Closed-form bounds for an open chain of 16 sites in the Hubbard model

The 16 sites have one orbital each, and the 15 bonds are 1–2–…–16. The Hamiltonian is H = −t Σ hᵢⱼ + U Σ nᵢ↑nᵢ↓, where hᵢⱼ = Σσ (c†ᵢσ cⱼσ + h.c.) hops along a bond. Here t = 1 and U = 1, so energies are in units of t.

We bracket E₀, the lowest energy of this finite lattice model with 16 electrons, from the bond graph and its spectrum. Working figures are rounded, while bounds come from interval arithmetic.

Bounds are rounded outwards (lower ones down, upper ones up), and working figures to the nearest. Gaps and percentages come from the printed bounds.

The graph is bipartite, with the eight sites 1, 3, 5, 7, 9, 11, 13 and 15 on one sublattice and eight on the other, so by Lieb's theorem the ground state has spin 0. Its adjacency matrix A has no zero eigenvalues, and the eigenvalues are ±x, where y = x² solves y⁸ − 15y⁷ + 91y⁶ − 286y⁵ + 495y⁴ − 462y³ + 210y² − 36y + 1 = 0. So x = 1.9659, 1.8649, 1.7004, 1.4780, 1.2053, 0.8915, 0.5473 and 0.1845. Dropping the repulsion gives E₀ ≥ −2Σx ≥ −19.676.

At half filling the repulsion equals 0.5Σ(nᵢ − 1)². Give each site all of its repulsion and half of each hop. Its d neighbours act as one orbital with hopping √d/2, so that star's lowest energy is 0.25 − √(0.0625 + d). With two of degree 1 and 14 of degree 2, E₀ ≥ −2×0.7808 − 14×1.1862 = −18.1684.

Langer and Mattis's bound splits H − 4 by spin, into two copies of Tσ + 0.25Σsᵢ(nᵢσ − ½), where Tσ is one spin's hopping and sᵢ = 2nᵢ,−σ − 1 = ±1 is conserved. With s the diagonal matrix of those signs, each is at least −½tr√(A² + 0.0625 − 0.25(As + sA)). Changing sign on one sublattice reverses only the last term, so by concavity it can be dropped:
E₀ ≥ 4 − tr√(A² + 0.0625) ≈ 4 − 2(1.9817 + 1.8816 + 1.7187 + 1.4990 + 1.2310 + 0.9259 + 0.6017 + 0.3107) = −16.3006, and the certified bound is E₀ ≥ −16.301.

Counting closed walks avoids the eigenvalues. From tr A² = 30, Jensen's inequality gives E₀ ≥ 4 − 16√(15/8 + 0.0625) ≥ −18.272. The graph has 15 bonds, 14 two-bond paths and 13 three-bond paths, so tr A⁴ = 2×15 + 4×14 = 86 and tr A⁶ = 2×15 + 12×14 + 6×13 = 276. The Gauss rule with these moments of y = x² has nodes at the roots of 7y² − 27y + 13, 0.564 and 3.293, with weights 8.314 and 7.686. It can only overestimate √(y + 0.0625), whose fourth derivative is negative, so E₀ ≥ −16.660, which recovers 82% of the 1.971 that Jensen lost.

From above, the free determinant has double occupancy 1/4 on each site, so E₀ ≤ 4 − 2Σx ≤ −15.675.

The free determinant Φ can also be mixed with Σ(nᵢ↑ − ½)(nᵢ↓ − ½)Φ. Φ's bond orders pᵢⱼ = (sign A)ᵢⱼ are 0.852 (1–2), 0.506 (2–3), 0.735 (3–4), 0.558 (4–5), 0.707 (5–6), 0.574 (6–7), 0.697 (7–8) and 0.579 (8–9) up to symmetry. Before rounding, they have Σp⁴ = 3.3495 over all pairs and Σp³ = 4.5965 over bonds. By Wick's theorem the new state has norm² v = (16 + 2×3.3495)/16 = 1.4187, and lies (19.6756 + 2×4.5965)/(4v) = 5.0872 above Φ. This two-state mixture has about −15.6756 + 2.5436 − √(2.5436² + v), and gives E₀ ≤ −15.940.

With the two-state mixture, −16.301 ≤ E₀ ≤ −15.940, a gap of 2.3% of that state's binding energy from separate sites. Redoing the closed-form constructions at other U gives:

U | E₀ ≥ | ≤ free determinant | ≤ two-state mixture | gap to the best of these
0.25 | −18.721 | −18.675 | −18.693 | 0.15%
0.5 | −17.848 | −17.675 | −17.744 | 0.59%
2 | −13.787 | −11.675 | −12.617 | 9.3%
3 | −11.832 | −7.675 | −9.518 | 24%
4 | −10.284 | −3.675 | −6.533 | 57%